Is there a gap in a qubit chain with the move 0101 ↔ 1110?

Each site of an infinite chain has the states |0⟩, |1⟩, and H = Σhᵢ, where hᵢ acts on 4 consecutive sites as P₁, the projector on
P₁: |0101⟩ − 2|1110⟩
Bound Δ, the infimum of the positive spectrum over all finite defects and domain walls between zero-energy states.

All bounds are rounded outwards (lower ones down, upper ones up). The percentage width comes from the printed bounds, as does the factor after “at least”, which is rounded down.

Up to period 3, the repeating patterns on which no term acts are 0, 1, 001 and 011.

Upper bounds. H maps a finite defect in such patterns only to other shapes and positions of it, and any positive level among these is at least Δ (z is the Bloch phase per step, tried at ±1). A search of hundreds of defects for low levels gave these examples:
- …000 10 111… and …000 1110 111… form a closed class, which stays in place. On it 5H = [[1,−2], [−2,4]]. Here there is 1 zero mode, and the next level is 1.
- …000 1111 000…, …000 10101 000… and …000 111001 000… form a closed class, which stays in place. On it 5H = [[4,−2,0], [−2,2,−2], [0,−2,4]]. Here there is 1 zero mode, and the next level is 4/5.
- …111 0 101101… only hops, in steps of 3. On it 5H = 5 − 2z − 2z⁻¹. At z = 1 this is 1/5.

On 5 sites, h₁+h₂ splits the strings on which it acts into connected classes:
00101 01110 (and 3 more with this spectrum): [[1,−2], [−2,4]]/5, eigenvalues 0, 1

On 7 sites, h₁+h₂+h₃+h₄ has these classes:
0000101 0001110 (and 19 more with this spectrum): [[1,−2], [−2,4]]/5, eigenvalues 0, 1
0010101 0011110 0111001 (and 3 more with this spectrum): [[2,−2,−2], [−2,4,0], [−2,0,4]]/5, eigenvalues 0, 4/5, 6/5
0100101 0101110 1110110 (and 1 more with this spectrum): [[1,−2,0], [−2,5,−2], [0,−2,4]]/5, eigenvalues 0, 3/5, 7/5

A short certificate, checked exactly, is M = (1/2){h₁,h₂} + (1/2){h₂,h₃} + (1/2){h₁,h₃} + (1/2){h₂,h₄} + {h₁,h₄} + (2/5)h₁ + (1/40)h₂ + (1/40)h₃ + (2/5)h₄ ≥ 0, with h² = h. The anticommutators have total weight 1 at each distance up to 3, as in H², and farther terms commute and have products ≥ 0. So the translates of M add up to at most H² − (3/20)H, and Δ ≥ 3/20. On each class of connected states on which a term acts, M is
0000101 0001110 (and 7 more with this spectrum): [[2,−4], [−4,8]]/25, eigenvalues 0, 2/5
0001010 0011100 (and 11 more with this spectrum): [[1,−2], [−2,4]]/200, eigenvalues 0, 1/40
0010101 0011110 0111001 (and 3 more with this spectrum): [[25,−40,−10], [−40,64,16], [−10,16,4]]/200, eigenvalues 0 (×2), 93/200
0100101 0101110 1110110 (and 1 more with this spectrum): [[2,−6,4], [−6,18,−12], [4,−12,8]]/25, eigenvalues 0 (×2), 28/25

Lower bounds. Let εₘ be the least nonzero level of m consecutive terms with open ends. Terms more than 3 apart commute, so their products are ≥ 0, and ‖h‖ ≤ 1. Squaring the block and adding its translates, as Knabe did, then gives Δ ≥ (mεₘ − 3²)/(m − 3), which no length below makes positive. More flexibly, a semidefinite program makes Σᵢⱼhᵢhⱼ/(m − |i − j|) − γΣhᵢ/m + Y⊗1 − 1⊗Y ≥ 0 on the block, where Y acts on the excited states of m − 1 terms, within each class of strings that they connect. Over all translates Y cancels and only distant products are missing, so H² ≥ γH and Δ ≥ γ.
m | largest matrix | εₘ ≥ | in the class of | unknowns in Y | γ | seconds
4 | 3 | 3/5 | 0100101 | 13 | 0.199999 | 0.1
5 | 5 | 3/5 | 00100101 | – | not run | 0.01
6 | 5 | 0.5527 | 010010101 | – | not run | 0.02
7 | 8 | 0.4343 | 0100100101 | – | not run | 0.05
8 | 8 | 0.4343 | 00100100101 | – | not run | 0.08
9 | 13 | 0.4158 | 010010010101 | – | not run | 0.1

What mattered at m = 4. Each version of that inequality is limited by a worst block state (uncertified), whose products at distance 0, 1, … add up to about the best γ, in units of its energy. With Y = 0 it has 50, ≈0, ≈0, 50% of its energy on successive terms (averaged over degenerate states), whereas Y forces equal shares.
version | products by distance | γ
Y = 0 | 1.000, ≈0, ≈0, −1.600 | none
full | 1.000, ≈0, ≈0, −0.800 | 0.199999

So 0.199999 ≤ Δ ≤ 1/5, a width of under 0.001% of the upper bound. The level ε₉ exceeds Δ by a factor of at least 2.0.